Bose–Hubbard model on the diamond lattice at fixed chemical potential: moment bootstrap

Each site of the infinite diamond lattice holds any number of bosons, n = b†b. A site has 4 neighbours.
H = −Σ_⟨ij⟩ (b_i†b_j + h.c.) + 10 Σ n_i(n_i − 1) − Σ n_i.
Bound e, the lowest energy per site over all particle numbers.

Bounds and proved ranges are rounded outwards (lower ends down, upper ends up). Gaps come from the rounded bounds.

For a first lower bound, dropping (b_i − b_j)†(b_i − b_j) ≥ 0 from every bond leaves 10n(n − 1) − 5n on each site. For n = 0, 1, 2, … this convex function starts 0, −5, 10, 45, so e ≥ −5.

Trial states give the upper bounds −1.857 from a mean-field product with ⟨n⟩ = 0.68 and |⟨b⟩| = 0.62; −1.897 from a product of clusters of 4 sites.

The bootstrap works with the moments of a large periodic lattice's ground state, which stays a ground state when averaged over the space group, complex conjugation and the global phase. Let 1 be a neighbour of site 0, and average over the choices. Then
e = −⟨n⟩ + 10⟨b†²b²⟩ − 4⟨b₀†b₁⟩.
Minimizing this under constraints that the ground state obeys gives a lower bound. For any operators O, the matrix ⟨O†O′⟩ is positive (positivity), and ⟨[H, O]⟩ = 0 (stationarity). As no O can lower the energy, the matrix G(O, O′) = ½⟨O†[H, O′] + O′†[H, O]⟩ is positive too (stability). For example,
G(b, b) = ⟨n⟩ − 20⟨b†²b²⟩ + 4⟨b₀†b₁⟩
G(b†, b†) = −1 + 39⟨n⟩ + 20⟨b†²b²⟩ − 4⟨b₀†b₁⟩
G(n, n) = 4⟨b₀†b₁⟩
G(b², b²) = −18⟨b†²b²⟩ − 40⟨b†³b³⟩ + 8⟨b₀†²b₀b₁⟩
G(b†b², b†b²) = −19⟨b†²b²⟩ − 59⟨b†³b³⟩ − 20⟨b†⁴b⁴⟩ + 8⟨b₀†²b₀b₁⟩ + 4⟨b₀†³b₀²b₁⟩
G(b†², b†²) = 36 + 312⟨n⟩ + 258⟨b†²b²⟩ + 40⟨b†³b³⟩ − 16⟨b₀†b₁⟩ − 8⟨b₀†²b₀b₁⟩
G(b, b†b²) = −19⟨b†²b²⟩ − 20⟨b†³b³⟩ + 4⟨b₀†²b₀b₁⟩

The first rung is positivity for the operators 1, b₀², b₀³, and b, b† and n on site 0 and its 4 neighbours. Later rungs add stationarity and stability, which grow with the moments in use, and these groups of operators with their adjoints (not counting any that the first rung has):
hops (8 operators): b_i†b_j, n_j on bonds at site 0
far (24 operators): b within two steps
two-step (36 operators): b_i†b_k for two-step paths that contain site 0
cubics (42 operators): b_i, n_i b_i, n_i b_j, b_i†b_j² on the hops' bonds
pairs (17 operators): b_i², b_i b_j there
quartics (25 operators): b_i†²b_i², b_i†²b_i b_j, n_i n_j there
integers: ⟨O†(n₀ − m)(n₀ − m − 1)O′⟩ is positive, for m = 0…3 and O of degree 2 or less
Each dual certificate is checked in interval arithmetic. Its residual is controlled by a priori bounds ⟨b†ᵏbᵏ⟩ ≤ 1.3, 0.32, 0.14, 0.066, … for k = 1, 2, …, which follow from G(bᵏ, bᵏ) ≥ 0.

Each row keeps the earlier constraints. Where there was a choice, the first column shows the gap that each candidate would leave, and the best was taken. Gaps to −1.897 are relative to the size of the best trial state's hopping energy, which is 1.58.
gap if added | added | moments | largest matrix | e ≥ | gap | seconds (other candidates excluded)
– | first rung | 7 | 6 | −5.001 | 196% | 0.03
– | stationarity and stability | 11 | 6 | −5.001 | 196% | 0.02
hops 78%, far 196%, two-step 125%, cubics 27%, pairs 196%, quartics 196%, integers 196%* | cubics | 35 | 26 | −2.324 | 27% | 0.05
hops 27%, far 24%, two-step 27%, pairs 26%, quartics 26%, integers 24% | far | 57 | 38 | −2.279 | 24% | 0.1
hops 24%, two-step 24%, pairs 23%, quartics 23%, integers 20% | integers | 80 | 38 | −2.214 | 20% | 0.2
hops 20%, two-step 20%, pairs 20%, quartics 20% | quartics | 96 | 38 | −2.206 | 20% | 0.2
hops 16%, two-step 17%, pairs 19% | hops | 240 | 39 | −2.153 | 16% | 0.6
two-step 14%, pairs 16% | two-step | 251 | 75 | −2.112 | 14% | 0.9
– | pairs | 251 | 75 | −2.111 | 14% | 1
The last rung has 28 stationarity equations. Its gap is 36% without stability, 20%* without quartics, 17% without hops, 16% without two-step, 15% without cubics, 15% without far and still 14% without any one of integers, stationarity or pairs. An asterisk means that the solver stalled short of the optimum, and the entry is the best that was certified with those constraints or some of them.

Some optimal moments of the first and last rungs follow. They are uncertified, and quantities at an optimum use their unrounded values. Extremizing a moment on the last rung, with the energy held below the best trial state's, proves a range for it. A dash marks a first-rung moment that isn't in e.
moment | first rung | last rung | proved range
⟨n⟩ | 1.00 | 0.72 | 0.57 to 0.88
⟨b†²b²⟩ | 0.000 | 0.041 | 0.019 to 0.054
⟨b₀†b₁⟩ | 1.00 | 0.45 | 0.34 to 0.46
⟨n₀n₁⟩ | – | 0.47 | 0.25 to 0.75
⟨b†³b³⟩ | – | 0.0007 | 0.000005 to 0.0013
At the last optimum, G(b, b†b²)² ≤ G(b, b) G(b†b², b†b²) reads 0.320² ≤ 1.70 × 0.136. The density is strictly between 0 and 1, which excludes a Mott insulator of integer filling. Maximizing e under the same constraints, with no trial state, gives e ≤ −1.192. In all, −2.111 ≤ e ≤ −1.897. Fitted to the last rung's moments, the operator A ≈ b₀ + 3.93n₀b₀ − 0.42 Σ_j b_j + 0.024n₀ Σ_j b_j − 0.27 Σ_j n_j b_j has ⟨A†A⟩ = 0.0042 before rounding, against 0.72 for its first term alone, so its square is a nearly tight constraint.

With stationarity, stability, cubics, far and integers added, at other chemical potentials:
coefficient of Σ n | e ≥ | trial state's e | ⟨n⟩
−6 | −6.65 | −6.37 | 0.88 to 1.05
−11 | −11.76 | −11.37 | 0.97 to 1.22